A two-electron quantum dot, between two solvable couplings

Two electrons in ℝ² have H = ½(p₁² + p₂² + r₁² + r₂²) + V in oscillator units, with V = 5/r at distance r. In effective atomic units that is ω = 1/25. E is the lowest level with relative angular momentum 0 (a singlet) and an unexcited centre of mass.

Bounds are rounded outwards (lower ones down, upper ones up), and λ's fraction of the way between the solvable couplings is rounded down. Relative errors come from the printed numbers.

Write the state as f(r) times the free exp(−r²/4). On f, H = 2 + K + V, and means ⟨…⟩ have the weight r exp(−r²/2). Here Krᵏ = k rᵏ − k² rᵏ⁻². With V = λ/r and ε = E − 2, f = Σcₖrᵏ needs k²cₖ = λcₖ₋₁ + (k − 2 − ε)cₖ₋₂, with c₀ = 1.

To end at degree 3 the series needs ε = 3, and then c₁ = λ, c₂ = −3/4 + (1/4)λ², c₃ = −(11/36)λ + (1/36)λ³ and c₄ = 3/64 − (5/144)λ² + (1/576)λ⁴. The largest zero of c₄, λ² = 10 + √73, λ ≈ 4.30627, gives the nodeless ground state f ≈ 1 + 4.306r + 3.886r² + 0.9024r³.

To end at degree 4 the series needs ε = 4, and then c₁ = λ, c₂ = −1 + (1/4)λ², c₃ = −(4/9)λ + (1/36)λ³, c₄ = 1/8 − (17/288)λ² + (1/576)λ⁴ and c₅ = (41/1800)λ − (1/288)λ³ + (1/14400)λ⁵. The largest zero of c₅, λ² = 25 + √297, λ ≈ 6.49875, gives likewise f ≈ 1 + 6.499r + 9.558r² + 4.736r³ + 0.7287r⁴.

ε(λ) is concave, being a minimum of linear functions, and λ = 5 lies at least 0.31641 of the way from 4.30627 to 6.49875, so ε ≥ 3 + 0.31641 ≥ 3.316. The two exact states, used as trial states, give the tangents 3 + 0.69373 × 0.49152 ≤ 3.3410 and 4 − 1.49875 × 0.42686 ≤ 3.3603, whose slopes are their means of 1/r. The chord can be rescaled. Give the first problem 0.7 of the relative kinetic energy and 0.599 of the trap, and the second the rest. They use 4.30627(0.7³ × 0.599)^¼ + 6.49875(0.3³ × 0.401)^¼ ≈ 4.9955 of λ, so ε ≥ 4√(0.7 × 0.599) + 5√(0.3 × 0.401) − 1 ≥ 3.3243.

At λ = 5 itself, take ε = 3.297, the best from a scan, and stop at degree 4, working with exact coefficients and rounding only for display:
f ≈ 1 + 5r + 5.42575r² + 1.7382r³ + 0.10336r⁴
(K + V − 3.297)f ≈ 0.0005608r³ + 0.07266r⁴.
Both are positive, so Barta gives ε ≥ 3.297.
With 3.491 and degree 3:
f ≈ 1 + 5r + 5.37725r² + 1.6035r³
(K + V − 3.491)f ≈ −0.0001186r² − 0.7873r³.
Their signs differ everywhere, so the mean energy is lower and ε ≤ 3.491.

⟨Krᵏ⟩ = 0 and ⟨r⟩ = μ = √(π/2) ≈ 1.253314 give ⟨r²⟩ = 2, ⟨r³⟩ = 3μ, ⟨r⁴⟩ = 8, ⟨r⁵⟩ = 15μ, ⟨r⁶⟩ = 48, ⟨r⁷⟩ = 105μ and ⟨r⁸⟩ = 384. So Barta's unrounded f has ⟨f²⟩ ≈ 1302.8, mean 3.297 + 0.03529035 and variance 0.00031906. The series ends at degree 5 with one change of sign at λ ≈ 4.745, where the second level is therefore at least 5, and it rises with λ, so Temple subtracts 0.00031906/(5 − 3.33229035).

Against the estimate ε ≈ 3.33211212 from 14 powers:
method | ε | relative error
chord | ≥ 3.316 | 0.48%
rescaled chord | ≥ 3.3243 | 0.23%
series of degree 4 | ≥ 3.297 | 1.1%
Temple | ≥ 3.332099 | 0.00039%
better tangent | ≤ 3.3410 | 0.27%
series of degree 3 | ≤ 3.491 | 4.8%
mean of Barta's f | ≤ 3.33230 | 0.0056%
Hence 5.332099 ≤ E ≤ 5.33230.